CN¹²⁺ at a bond length of 0.3: a moment bootstrap for the energy, and which identities to add

An electron moves around two fixed nuclei on the z axis: A, of charge 7, at z = −0.15, and B, of charge 6, at z = 0.15. Its distances are a from A and b from B. E is the ground-state energy. In atomic units, without the constant Coulomb energy between A and B,
  H = −∇²/2 + V, with V = −7/a − 6/b.
A large variational calculation gives E ≈ −47.4529 (computed), and the continuum starts at 0. The task is to prove a lower bound without a basis set.

Use the prolate spheroidal coordinates λ = 10(a + b)/3 and μ = 10(a − b)/3, and let p = λ² − μ², so that λ ≥ 1, −1 ≤ μ ≤ 1 and V = 20μ/(3p) − 260λ/(3p). The lowest state is unique and has no nodes, so it is a function of λ and μ. With Δ = ∇²,
  |∇λ|² = 400(λ² − 1)/(9p), |∇μ|² = 400(1 − μ²)/(9p), ∇λ·∇μ = 0, Δλ = 800λ/(9p), Δμ = −800μ/(9p).

Let ψ be the lowest state, ⟨X⟩ the mean of X with weight |ψ|², and g = ∇ ln ψ. For any function f, ⟨f(H − E)⟩ = 0, which after integrating by parts reads
  ⟨f|g|²/2 + f(V − E) − Δf/4⟩ = 0.
For any vector field Y, integrating by parts gives
  ⟨Y·g + div Y/2⟩ = 0,
where div(h∇v) = ∇h·∇v + hΔv. Here Y and ∇f must stay bounded near the charges, have no jumps, and grow at most like a power, so that no boundary term is left. The bootstrap keeps a few of these identities, forgets that they come from a wave function, and allows any probability distribution of the configuration and of g that satisfies them. The bound is the lowest energy of any allowed distribution. An identity that this distribution already satisfies can't improve it alone. One that it violates may not either, if other distributions tie with it. To prove a bound, add the identities with multipliers, so that f and Y become sums. Completing the square in g gives
  ⟨f(V − E) − Δf/4 + div Y/2 − |Y|²/(2f)⟩ ≤ 0, provided that f ≥ 0.
So if the function in these brackets is nowhere negative with E₀ in place of E, then (E − E₀)⟨f⟩ ≥ 0, and E ≥ E₀. “Proved” means that this was verified rigorously for all configurations by Bernstein subdivision. Proved bounds are rounded down, and the gaps and their percentages come from the bounds and E as printed. Limits are for ε → 0⁺, and a vanishing probability can still add to a mean that is large there. The distributions are rounded, so they meet even the kept identities only to within about 3% of their terms.

Each round scans a list of 18 simple identities for single additions, taking each f with its matching Y. It also looks for groups, by adding all the identities up to some degree and, if they gain, dropping the least useful in turn. It sets aside additions that gain too little, are numerically doubtful, or would bring more than 6 new identities or 17 in all. Of the rest it keeps the one with the largest estimate of ln(old gap/new gap)/(n + 1), even if another has a better bound. Here n is the number of identities added, and the gap is to the computed E. Any other additions shown are picked afterwards, and only if their bounds are worse and don't nearly tie. The tests on the distributions also come afterwards, and play no part in the choice.

Start with (1) and (2):
  (1) f = 1: ⟨|g|²⟩/2 + 20⟨μ/p⟩/3 − 260⟨λ/p⟩/3 − E = 0.
  (2) Y = ∇λ: ⟨∇λ·g⟩ + 400⟨λ/p⟩/9 = 0.
With f = 1 and Y = 2.1∇λ, E ≥ −98 is proved, which leaves a gap of 51 to the computed E.
The allowed distribution with the lowest energy is about this one (computed), which no wave function has:
  probability 1 at λ = 1/ε + 1, μ = 0 (far away, in the midplane), with g = −2.1∇λ
  probability 4.2ε at λ = 1, μ = ε − 1 (at A), with g = −2.1∇λ

Round 1. Some of the candidate identities, tested on this distribution with E = −98:
  (3) f = μ: ⟨μ|g|²⟩/2 + 200⟨μ/p⟩/9 − 260⟨λμ/p⟩/3 + 20⟨μ²/p⟩/3 − E⟨μ⟩ = 0.
    Here the left side is 0 − 47 + 182 + 14 + 0 ≈ 149.
  (4) Y = μ∇λ: ⟨μ∇λ·g⟩ + 400⟨λμ/p⟩/9 = 0.
    Here the left side is 0 − 93.3 ≈ −93.3.
  (5) Y = μ∇μ: ⟨μ∇μ·g⟩ + 200⟨1/p⟩/9 − 200⟨μ²/p⟩/3 = 0.
    Here the left side is 0 + 47 − 140 ≈ −93.
Adding identities to those kept so far would give (computed):
  (3) and (4): E ≥ −88
  (5): E ≥ −52
Keep (5). With f = 1 and Y = 1.4∇λ − 0.86μ∇μ, E ≥ −51.7 is proved, which leaves a gap of 4.2.
The allowed distribution with the lowest energy is about this one (computed), which no wave function has:
  probability 1 at λ = 1.42, μ = −0.69 (0.11 from A), with g = −1.4∇λ − 0.593∇μ

Round 2. Some of the candidate identities, tested on this distribution with E = −51.7:
  (6) Y = ∇μ: ⟨∇μ·g⟩ − 400⟨μ/p⟩/9 = 0.
    Here the left side is −9.0 + 19.9 ≈ 10.9.
  (7) f = λμ: ⟨λμ|g|²⟩/2 + 20⟨λμ²/p⟩/3 − 260⟨λ²μ/p⟩/3 − E⟨λμ⟩ = 0.
    Here the left side is −30.8 + 2.9 + 78.3 − 50.7 ≈ −0.3.
  (8) Y = λμ∇λ: ⟨λμ∇λ·g⟩ + 200⟨λ²μ/p⟩/3 − 200⟨μ/p⟩/9 = 0.
    Here the left side is 40.2 − 60.2 + 10.0 ≈ −10.0.
  (9) f = λ: ⟨λ|g|²⟩/2 − 200⟨λ/p⟩/9 − 260⟨λ²/p⟩/3 + 20⟨λμ/p⟩/3 − E⟨λ⟩ = 0.
    Here the left side is 45 − 20 − 113 − 4 + 73 ≈ −19.
  (10) Y = λ∇λ: ⟨λ∇λ·g⟩ + 200⟨λ²/p⟩/3 − 200⟨1/p⟩/9 = 0.
    Here the left side is −58.3 + 87.3 − 14.4 ≈ 14.6.
Adding identities to those kept so far would give (computed):
  (6): E ≥ −49.5
  (7) and (8): no gain (meaning under about 1% of what is left to gain)
  (9) and (10): E ≥ −51.4
Keep (6). With f = 1 and Y = 1.34∇λ + (0.22 − 0.722μ)∇μ, E ≥ −49.5 is proved, which leaves a gap of 2.0.
The allowed distribution with the lowest energy is about this one (computed), which no wave function has:
  probability 0.85 at λ = 1.44, μ = −0.62 (0.12 from A), with g = −1.34∇λ − 0.668∇μ
  probability 0.15 at λ = 1.44, μ = 0.92 (0.078 from B), with g = −1.34∇λ + 0.444∇μ

Round 3. Some of the candidate identities, tested on this distribution with E = −49.5:
  (11) Y = μ²∇λ: ⟨μ²∇λ·g⟩ + 400⟨λμ²/p⟩/9 = 0.
    Here the left side is −19.0 + 19.0 ≈ 0.0.
  (12) f = μ²: ⟨μ²|g|²⟩/2 − 200⟨1/p⟩/9 + 200⟨μ²/p⟩/3 − 260⟨λμ²/p⟩/3 + 20⟨μ³/p⟩/3 − E⟨μ²⟩ = 0.
    Here the left side is 14.0 − 13.9 + 19.8 − 37.1 − 0.2 + 22.5 ≈ 5.1.
  (3) as above.
    Here the left side is −10.4 − 4.4 + 24.9 + 2.0 − 19.3 ≈ −7.2.
  (4) as above.
    Here the left side is 12.8 − 12.8 ≈ 0.0.
  (13) Y = λ∇μ: ⟨λ∇μ·g⟩ − 400⟨λμ/p⟩/9 = 0.
    Here the left side is −12.7 + 12.8 ≈ 0.1.
Adding identities to those kept so far would give (computed):
  (11) and (12): E ≥ −48.84
  (3) and (4): E ≥ −49.06
  (13): no gain
Keep (11) and (12). Leaving one of them out would give, for example (computed):
  (11) alone: no gain
  (12) alone: E ≥ −49.28
With f = 1 + 0.2μ² and Y = (1.33 + 0.28μ²)∇λ + (0.18 − 0.6μ)∇μ, E ≥ −48.88 is proved, which leaves a gap of 1.4.
The allowed distribution with the lowest energy is about this one (computed), which no wave function has:
  probability 0.838 at λ = 1.44, μ = −0.47 (0.15 from A), with g = −1.33∇λ − 0.442∇μ
  probability 0.11 at λ = 1.44, μ = 1 (on the axis, 0.066 from B), with g = −1.34∇λ + 0.35∇μ
  probability 0.052 at λ = 1.45, μ = −1 (on the axis, 0.068 from A), with g = −1.34∇λ − 0.65∇μ

Round 4. Some of the candidate identities, tested on this distribution with E = −48.88:
  (14) f = λ²: ⟨λ²|g|²⟩/2 + 200⟨1/p⟩/9 − 200⟨λ²/p⟩/3 − 260⟨λ³/p⟩/3 + 20⟨λ²μ/p⟩/3 − E⟨λ²⟩ = 0.
    Here the left side is 56 + 13 − 83 − 156 − 2 + 101 ≈ −71.
  (15) Y = λ²∇λ: ⟨λ²∇λ·g⟩ + 800⟨λ³/p⟩/9 − 400⟨λ/p⟩/9 = 0.
    Here the left side is −80 + 160 − 39 ≈ 41.
  (3) as above.
    Here the left side is −7.4 − 3.5 + 19.7 + 1.7 − 16.4 ≈ −5.9.
  (9) as above.
    Here the left side is 39 − 19 − 108 − 2 + 70 ≈ −20.
  (10) as above.
    Here the left side is −55.3 + 83.3 − 13.4 ≈ 14.6.
  (4) as above.
    Here the left side is 10.0 − 10.1 ≈ −0.1.
  (7) as above.
    Here the left side is −10.6 + 2.4 + 28.4 − 23.7 ≈ −3.5.
  (8) as above.
    Here the left side is 14.5 − 21.8 + 3.5 ≈ −3.8.
  (13) as above.
    Here the left side is −10.0 + 10.1 ≈ 0.1.
Adding identities to those kept so far would give (computed):
  (14) and (15): no gain
  (3), (4), (9) and (10): E ≥ −48.12
  (7) and (8): no gain
  (9) and (10): E ≥ −48.55
  (13): no gain
Keep (3), (4), (9) and (10). Leaving one of them out would give, for example (computed):
  (3), (9) and (10) alone: E ≥ −48.45
  (3), (4) and (9) alone: E ≥ −48.43
With f = 1 + 0.476λ − 0.13μ + 0.25μ² and Y = (1.523 + 0.7λ − 0.15μ + 0.16μ²)∇λ + (0.31 − 1.06μ)∇μ, E ≥ −48.15 is proved, which leaves a gap of 0.70.
The allowed distribution with the lowest energy is about this one (computed), which no wave function has:
  probability 0.562 at λ = 1.37, μ = −0.42 (0.14 from A), with g = −1.47∇λ − 0.43∇μ
  probability 0.29 at λ = 1.39, μ = 0.71 (0.10 from B), with g = −1.46∇λ + 0.26∇μ
  probability 0.11 at λ = 1.45, μ = −1 (on the axis, 0.068 from A), with g = −1.38∇λ − 0.662∇μ
  probability 0.038 at λ = 1.86, μ = 0.1 (0.26 from B), with g = −1.5∇λ − 0.11∇μ
  probability 0.2ε at λ = 1/ε + 1, μ = 1 (far away, on the axis, on the side of B), with g = −1.47∇λ

Round 5. Some of the candidate identities, tested on this distribution with E = −48.15:
  (13) as above.
    Here the left side is −5.61 + 5.88 ≈ 0.27.
  (14) as above.
    Here the left side tends to +∞.
  (15) as above.
    Here the left side tends to −∞.
  (8) as above.
    Here the left side is −4.8 − 12.5 + 2.1 ≈ −15.2.
Adding identities to those kept so far would give (computed):
  (13): E ≥ −48.11
  (14) and (15): E ≥ −47.64
  (8): no gain
Keep (14) and (15). With f = 1 − 0.062λ − 0.074μ + 0.016λ² + 0.148μ² and Y = (1.1632 + 0.05λ − 0.1μ + 0.0008λ² + 0.2μ²)∇λ + (0.1746 − 0.591μ)∇μ, E ≥ −47.643 is proved, which leaves a gap of 0.19.
One more round was tried, but did not end in a better proved bound.

With 12 identities, the gap is 0.38% of the first one, and 0.40% of the binding energy.